Magnetization steps of spins 1/2 on a 13-site fragment of the body-centred cubic lattice

All 13 sites have spin s = 1/2. H = Σ J Sᵢ·Sⱼ over 24 bonds:
J = 1 on 1–2, 1–3, 1–4, 2–5, 2–7, 2–8, 3–6, 3–7, 3–9, 4–7, 4–8, 4–9, 5–10, 5–11, 6–10, 6–12, 7–10, 7–11, 7–12, 8–11, 9–12, 10–13, 11–13, 12–13
Bound the lowest energy E(S) of each total spin. With M the total Sᶻ, which M are provably the ground state's in H − hM?

Bounds on E(S) are rounded outwards (lower ones down, upper ones up), and the largest ε is rounded up. Gaps, steps and percentages come from the printed numbers.

The polarized state has E(13/2) = 24×0.25 = 6. A magnon Σ uᵢS⁻ᵢ lowers this by ε if εuᵢ = Σⱼ J sⱼ(uᵢ − uⱼ). Here Σⱼ J sⱼ is 1.5 on {1,5,6,8,9,13}, 2 on {2,3,4,10,11,12} and 3 on {7}, which leads to ε(ε − 3/2)²(ε − 2)²(ε² − (7/2)ε + 2)²(ε² − (7/2)ε + 11/4)(ε² − (13/2)ε + 39/4) = 0. The largest ε is the top root of ε² − (13/2)ε + 39/4, just under 4.1514. Magnons are bosons whose hard cores and SᶻSᶻ repulsion (J > 0) only raise the energy, so E(13/2 − k) ≥ 6 − 4.1514k, and ε is the saturation field.

For S = 5/2, split H − 2.25M into solvable pieces and their symmetry images, whose minima add up to a lower bound. S(A) sums the spins on the sites A, and a ⊗ b → c gives the sizes of two spins and of their sum. M′ is a piece's own M:
  0.5 S₁·S₂ − 0.5M′ is least at 1/2 ⊗ 1/2 → 0: 0.5×(−0.75) − 0.5×0 = −0.375 [12 images]
  0.5 S₇·S(2,3,4,10,11,12) is least at 1/2 ⊗ 3 → 5/2: 0.5×(−2) = −1
  0.25 S(1,8)·S(2,4) − 0.25M′ is least at 1 ⊗ 1 → 0: 0.25×(−2) − 0.25×0 = −0.5 [6 images]
  0.25 S(2,4)·S(1,7,8) − 0.375M′ is least at 1 ⊗ 3/2 → 1/2: 0.25×(−2.5) − 0.375×(1/2) = −0.8125 [6 images]
Bonds in several pieces get their full J: 0.5 + 2×0.25 = 1 on 1–2, 2–7; 4×0.25 = 1 on 1–4 (and bonds equivalent by symmetry). The pieces' fields total 2×0.5 + 2×0.375 + 2×0.25 = 2.25 on 1…6, 8…13; 6×0.375 = 2.25 on 7. The sum is −12×0.375 − 1 − 6×0.5 − 6×0.8125 = −13.375, so at M = S, E(S) ≥ −13.375 + 2.25S.

A moment bound minimizes ⟨H⟩ requiring only ⟨O†O⟩ ≥ 0 for spin polynomials O of a given degree (at degree 3, scalars and vectors on connected sites), and that S² acts as S(S+1) in the moments used. From degree 2 it also uses two facts about a sector's lowest state: ⟨[H, Sᵢ·Sⱼ×Sₖ]⟩ = 0, and ⟨[O, [H, O]]⟩ ≥ 0 for O = Σ c Sᵢ·Sⱼ. At S = 5/2 the sizes are 12 (<0.1 s), 224 (0.3 s) and 1188 (3 s) moments. Certified bounds on E(S), with the pieces retuned for each S:
S | multiplets | magnons ≥ | pieces ≥ | degree 1 ≥ | degree 2 ≥ | degree 3 ≥ | trial ≤
11/2 | 12 | 1.848 | 1.800 | −8.459 | 1.848 | 1.848 | 1.849
9/2 | 65 | −2.303 | −2.215 | −11.474 | −1.354 | −1.304 | −1.299
7/2 | 208 | −6.455 | −5.300 | −13.929 | −4.063 | −3.988 | −3.962
5/2 | 429 | −10.606 | −7.750 | −15.832 | −6.185 | −6.113 | −6.079
3/2 | 572 | −14.757 | −9.000 | −17.188 | −7.697 | −7.644 | −7.612
1/2 | 429 | −18.909 | −9.000 | −18.001 | −8.580 | −8.554 | −8.546

Relative to the spectrum's width, about 6 + 8.546 = 14.546, the worst gaps to the trial energies are 71% for magnons (at S = 1/2), 11% for pieces (at S = 5/2), 71% for degree 1 (at S = 11/2), 0.73% for degree 2 (at S = 5/2) and 0.23% for degree 3 (at S = 5/2).

M = S is lowest wherever its trial energy − hS is below the lower bound − hS′ of every other spin S′. That proves these steps below saturation:
  M = 1/2 between h = 0 and −7.644 + 8.546 = 0.902
  M = 3/2 between h = −7.612 + 8.554 = 0.942 and −6.113 + 7.612 = 1.499
  M = 5/2 between h = −6.079 + 7.644 = 1.565 and −3.988 + 6.079 = 2.091
  M = 7/2 between h = −3.962 + 6.113 = 2.151 and −1.304 + 3.962 = 2.658
  M = 9/2 between h = −1.299 + 3.988 = 2.689 and 1.848 + 1.299 = 3.147
  M = 11/2 between h = 1.849 + 1.304 = 3.153 and 6 − 1.849 = 4.151
The widest of these, at 11/13 of the full M, spans 24% of the saturation field. The graph is bipartite, so Lieb–Mattis gives S = 1/2 at h = 0 without any numerics.